The Jordan–Wigner solution of a cluster–Ising model in a field on an open chain of four sites

Each site has a spin ½ with Pauli matrices X, Y, Z, and a string is a product of these. Enclose the lowest eigenvalue E₀ of
  (a) H = −3X₁Z₂X₃ − 3X₂Z₃X₄ − 3X₁X₂ − 3X₂X₃ − 3X₃X₄ − Z₁ − 3Z₂ − 3Z₃ − Z₄
  (b) H = −X₁Z₂X₃ − X₂Z₃X₄ + X₁X₂ + 2X₂X₃ + X₃X₄ − Z₁ − Z₂ − Z₃ − Z₄
  (c) H = −2X₁Z₂X₃ − 2X₂Z₃X₄ − 2X₁X₂ − X₂X₃ − 2X₃X₄ − 2Z₁ − Z₂ − Z₃ − 2Z₄

Bounds, including intermediate ones, are rounded outwards (lower ones down, upper ones up). Percentages come from the rounded numbers as printed.

(a) Let aⱼ = Z₁⋯Zⱼ₋₁Xⱼ and bⱼ = Z₁⋯Zⱼ₋₁Yⱼ, which all anticommute and square to 1. Then X₁Z₂X₃ = ia₃b₁, X₂Z₃X₄ = ia₄b₂, X₁X₂ = ia₂b₁, X₂X₃ = ia₃b₂, X₃X₄ = ia₄b₃, Z₁ = −ia₁b₁, Z₂ = −ia₂b₂, Z₃ = −ia₃b₃, Z₄ = −ia₄b₄. So H = Σ Mⱼₖ iaⱼbₖ. Rotating the a's and the b's separately makes M diagonal, so the levels are Σ ±ε over its singular values ε.

Here M = [[1, 0, 0, 0], [−3, 3, 0, 0], [−3, −3, 3, 0], [0, −3, −3, 1]] and MMᵀ = [[1, −3, −3, 0], [−3, 18, 0, −9], [−3, 0, 27, 0], [0, −9, 0, 19]], with characteristic polynomial x⁴ − 65x³ + 1306x² − 7560x + 81. Its roots x = ε² give
  0.1 < ε < 0.11, where it goes from about 5.5 to −10
  3.15 < ε < 3.16, where it goes from about −156 to 37
  5.21 < ε < 5.22, where it goes from about 24 to −6.7
  5.27 < ε < 5.28, where it goes from about −5.6 to 28
The lowest level is at least −0.11 − 3.16 − 5.22 − 5.28 = −13.77 and at most −13.730.

So −13.770 ≤ E₀ ≤ −13.730, and the gap 2ε to the next level is at least 0.2. The term-by-term bound, −23, is 67% deeper than this lower bound.

(b) Here M = [[1, 0, 0, 0], [1, 1, 0, 0], [−1, 2, 1, 0], [0, −1, 1, 1]] and MMᵀ = [[1, 1, −1, 0], [1, 2, 1, −1], [−1, 1, 6, −1], [0, −1, −1, 3]], with characteristic polynomial x⁴ − 12x³ + 42x² − 44x + 1. Its roots x = ε² give
  0.15 < ε < 0.16, where it goes from about 0.031 to −0.099
  1.38 < ε < 1.39, where it goes from about −0.20 to 0.16
  1.82 < ε < 1.83, where it goes from about 0.34 to −0.24
  2.59 < ε < 2.6, where it goes from about −1.6 to 4.1
The lowest level is at least −0.16 − 1.39 − 1.83 − 2.6 = −5.98 and at most −5.940.

So −5.980 ≤ E₀ ≤ −5.940, and the gap 2ε to the next level is at least 0.3. The term-by-term bound, −10, is 67% deeper than this lower bound.

(c) Here M = [[2, 0, 0, 0], [−2, 1, 0, 0], [−2, −1, 1, 0], [0, −2, −2, 2]] and MMᵀ = [[4, −4, −4, 0], [−4, 5, 3, −2], [−4, 3, 6, 0], [0, −2, 0, 12]], with characteristic polynomial x⁴ − 27x³ + 209x² − 360x + 16. Its roots x = ε² give
  0.21 < ε < 0.22, where it goes from about 0.53 to −0.94
  1.52 < ε < 1.53, where it goes from about −4.6 to 2.2
  3.34 < ε < 3.35, where it goes from about 13 to −1.8
  3.66 < ε < 3.67, where it goes from about −4.4 to 20
The lowest level is at least −0.22 − 1.53 − 3.35 − 3.67 = −8.77 and at most −8.730.

So −8.770 ≤ E₀ ≤ −8.730, and the gap 2ε to the next level is at least 0.42. The term-by-term bound, −15, is 71% deeper than this lower bound.